Four spin-½ fermions in a row of four wells, in one dimension

Four spin-½ fermions (ħ = m = 1) move in the continuum on the whole line, in the potential v(x) = −6/cosh²(x + 3.75) − 7/cosh²(x + 1.25) − 6/cosh²(x − 1.25) − 6/cosh²(x − 3.75). They have the Gaussian repulsion w(r) = exp(−4r²). E is the lowest singlet, and E′ the lowest triplet.

Bounds, including those on v and orbital energies, are rounded outwards (lower ones down, upper ones up). Gaps come from the printed numbers.

Cutting the line at ±7 with Neumann conditions can only lower E, and v ≥ −0.037 outside. With one, two, three or four particles out there, their repulsion dropped and the rest bounded as below, the energy is at least −16.269 − 0.037 = −16.306, −11.228 − 2 × 0.037 = −11.302, −5.832 − 3 × 0.037 = −5.943 or −4 × 0.037 = −0.148. So a lower bound for |x| < 7 holds on the whole line, up to −16.306.

Inside the cuts, orbitals 1 to 4 have energies of at least −5.832, −5.042, −4.808, −4.737. Dropping w gives E ≥ −2 × 5.832 − 2 × 5.042 = −21.748.

A preliminary trial state gives E ≤ −21.04. Bazley's inequality w ≥ P[P(w + c)⁻¹P]⁻¹P − c holds for any projection P and shift c > 0. If P keeps the orbital products with energy under the cutoff −21.04 + 6c, all others stay at or above −21.04, and a finite matrix gives the bound. Projected singly, the pairs in the orbitals (1,1,2,2), even or odd under exchange, would trade means for harmonic means:
pair | number | ⟨w⟩ | 1/⟨1/(w + 0.1)⟩ − 0.1
(1,1) even | 1 | 0.470 | 0.188
(1,2) odd | 3 | 0.0107 − 0.0082 ≈ 0.0025 | 0.0009
(1,2) even | 1 | 0.0107 + 0.0082 ≈ 0.0189 | 0.0032
(2,2) even | 1 | 0.375 | 0.113
First order is about −21.748 + 0.470 + 3 × 0.0025 + 0.0189 + 0.375 ≈ −20.877. The cutoff −20.44 keeps nine singlets and gives −21.411. The best trial state's main configurations in the first eight orbitals have these uncertified weights.
orbitals | energy | in that matrix's lowest state | in the best trial state
(1,1,2,2) | −2 × 5.832 − 2 × 5.042 = −21.748 | 0.9187 | 0.4840
(1,1,2,4) | −2 × 5.832 − 5.042 − 4.737 = −21.443 | 0.0689 | 0.3257
(1,1,2,3) | −2 × 5.832 − 5.042 − 4.808 = −21.514 | 0.0073 | 0.1540
(1,1,4,4) | −2 × 5.832 − 2 × 4.737 = −21.138 | 0.0040 | 0.0190
(1,2,2,3) | −5.832 − 2 × 5.042 − 4.808 = −20.724 | 0.0009 | 0.0061
(1,2,3,4) | −5.832 − 5.042 − 4.808 − 4.737 = −20.419 | left out | 0.0037
(1,1,3,3) | −2 × 5.832 − 2 × 4.808 = −21.280 | under 0.0001 | 0.0009
all others | – | 0.0002 | 0.0066

Rayleigh–Ritz with walls at ±7 gives upper bounds, and gaps are relative to w's effect, 0.688.
c | cutoff | Neumann states | lower | upper | gap | time
0.1 | −20.44 | 9 | −21.42 | −21.03 | 57% | 60 ms
0.3 | −19.24 | 26 | −21.27 | −21.04 | 33% | 80 ms
0.5 | −18.04 | 63 | −21.19 | −21.04 | 22% | 80 ms
1 | −15.04 | 285 | −21.110 | −21.056 | 7.8% | 0.19 s
1.5 | −12.04 | 864 | −21.085 | −21.060 | 3.6% | 0.75 s
So −21.085 ≤ E ≤ −21.060. Removing particles in turn (the least spin is lowest, by Lieb–Mattis) leaves three particles in [−16.258, −16.246], costing 4.802 to 4.839, then two particles in [−11.22746, −11.22738], costing 5.01854 to 5.03062, then one particle in [−5.83126, −5.83125], costing 5.39612 to 5.39621.

The same method encloses the other states.
state | bound without w (inside the cuts) | main orbitals and weight | lower | upper | minus E
lowest triplet | −21.514 | (1,1,2,3), 99% | −21.054 | −21.031 | [0.006, 0.054]
lowest quintet | −20.419 | (1,2,3,4), over 99% | −20.40798 | −20.40744 | [0.65202, 0.67756]
The ratio of the quintet's excitation energy to the triplet's lies in [12.0, 113.0].

Other repulsions give:
w | E | E′ − E (≥ 0 by Lieb–Mattis)
0.1 exp(−4r²) | [−21.6615, −21.6601] | [0.19753, 0.19971]
0.25 exp(−4r²) | [−21.5434, −21.5367] | [0.1448, 0.1560]
0.5 exp(−4r²) | [−21.372, −21.350] | [0.069, 0.107]
1.5 exp(−4r²) | [−20.911, −20.824] | [0, 0.109]